18 bosons on Haldane's sphere at 2l = 9 with Coulomb repulsion

N = 18 bosons share the 10 orbitals of one Landau level on a sphere, a finite shell with l = 9/2. That is one flux quantum below the value 2l = (2/3) N − 2 of the Read–Rezayi ν = 3/2 state. With n_m the number of pairs of angular momentum 2l − m (m even), and Haldane's pseudopotentials V_m as coefficients,
H = 0.9762 n₀ + 0.3867 n₂ + 0.2999 n₄ + 0.2654 n₆ + 0.2508 n₈.
These are the rounded values for 1/r (in units of e²/εℓ) in the n = 0 Landau level, with r the chord in magnetic lengths ℓ and radius √(9/2). There is no neutralizing background. Bound the ground-state energy E.

Bounds are rounded outwards (lower ones down, upper ones up), and the certificate's constant down. Gaps come from the printed numbers.

The 5 numbers n_m ≥ 0 sum to 153. Spread evenly over the pair states they give 84.17, the mean energy of all 4,686,825 states. The occupations 3008000070 of the L_z orbitals give E ≤ 71.86. An unrestricted condensate (80 ms) gives E ≤ 73.49. The best vector in 94,257 occupation states (9 s) gives E ≤ 68.09. Gaps to the best upper bound are given as shares of the 16.08 gained below that mean.

Minimizing ⟨H⟩ over mean n_m, under conditions that every state obeys, bounds E from below. The rank-k density multipole has the square G_k = 18 + 2 Σ R_k(m) n_m ≥ 0, where the 6j symbol in R_k(m) = 10(−1)^m{9/2 9/2 9−m; 9/2 9/2 k} makes it a polynomial in x = (9 − m)(10 − m)/49.5 − 1: R₁ = x, R₂ = (99 x² + 2 x − 33)/64.
With G₁ alone, the minimum 54.35 has n₂ ≈ 97.62 and n₄ = 720/13, where R₁ ≈ 0.131, −0.394 and G₁ = 0. Dually, with rounded multipliers, every V_m ≥ 0.3649 + 0.1653 R₁, and Σ R_k n_m ≥ −9, so E ≥ 153·0.3649 − 9·0.1653 ≥ 54.34.
With G₁ and G₂ alone, the minimum 63.22 has n₀ ≈ 15.26, n₂ ≈ 101.47 and n₈ = 399/11, where R₂ ≈ 0.545, −0.485, 0.879 and G₁ = G₂ = 0. Dually, again with rounded multipliers, every V_m ≥ 0.4558 + 0.4581 R₁ + 0.2668 R₂, so E ≥ 153·0.4558 − 9·0.7249 ≥ 63.21.
With G₁, …, G₃ alone, the minimum 66.49 has n₀ ≈ 22.81, n₂ ≈ 79.43, n₄ = 63/65 and n₆ ≈ 49.78, where R₃ ≈ 0.294, −0.261, 0.451, 0.092 and G₁ = G₂ = G₃ = 0.
Each row gives the bound, and the multipole that its minimum violates most, both from unrounded n_m.
conditions | E ≥ | gap | worst multipole | time
G_k, k ≤ 1 | 54.35 | 85% | G₂ = −109 | <1 ms
G_k, k ≤ 2 | 63.22 | 30% | G₃ = −81 | <1 ms
G_k, k ≤ 3 | 66.49 | 10% | all ≥ 0 | <1 ms
Onsager's choice, subtracting the potential's own multipole expansion, gives 64.32 (gap 23%).

A rounded certificate for the full linear program subtracts
0.203 G₁ + 0.121 G₂ + 0.056 G₃
from H, leaving the constant −6.84000 and pair energies ≥ 0.47829. So E ≥ 153·0.47829 − 6.84000 ≥ 66.33. The best trial state's excess of 1.76 over that sits, by unrounded values, in G₃ (48%), G₂ (28%), n₈ (10%), n₂ (6%) and G₁ (6%), with the other 2% in smaller terms. The unrounded certificate, which isn't printed, proves the stronger 66.49.

In all, 66.49 ≤ E ≤ 68.09, with the lower bound from the unrounded certificate.

The mean n_m at each optimum, and the structure factor from all the unrounded n_m (uncertified):
m | x | spread evenly | linear program | best trial
0 | 0.82 | 52.85 | 22.81 | 26.40
2 | 0.13 | 41.73 | 79.43 | 66.88
4 | −0.39 | 30.60 | 0.97 | 19.65
6 | −0.76 | 19.47 | 49.78 | 34.86
8 | −0.96 | 8.35 | 0 | 5.21
G_k/18 for k = 1, …, 9, linear program: 0, 0, 0, 1.36, 7.43, 2.55, 0.54, 3.92, 2.65.
Best trial: 0.03, 0.23, 0.83, 2.02, 5.04, 2.80, 1.81, 3.31, 2.72.

Adding ⟨H⟩ ≤ 68.09 and extremizing each quantity proves that every ground state has 22.81 ≤ ⟨n₀⟩ ≤ 26.94, 57.54 ≤ ⟨n₂⟩ ≤ 80.25, 16.59 ≤ ⟨G₅⟩ ≤ 134.86 and G₁ ≤ 7.87. As L(L + 1) = 24.75 G₁, its angular momentum is L ≤ 13, out of a possible 81.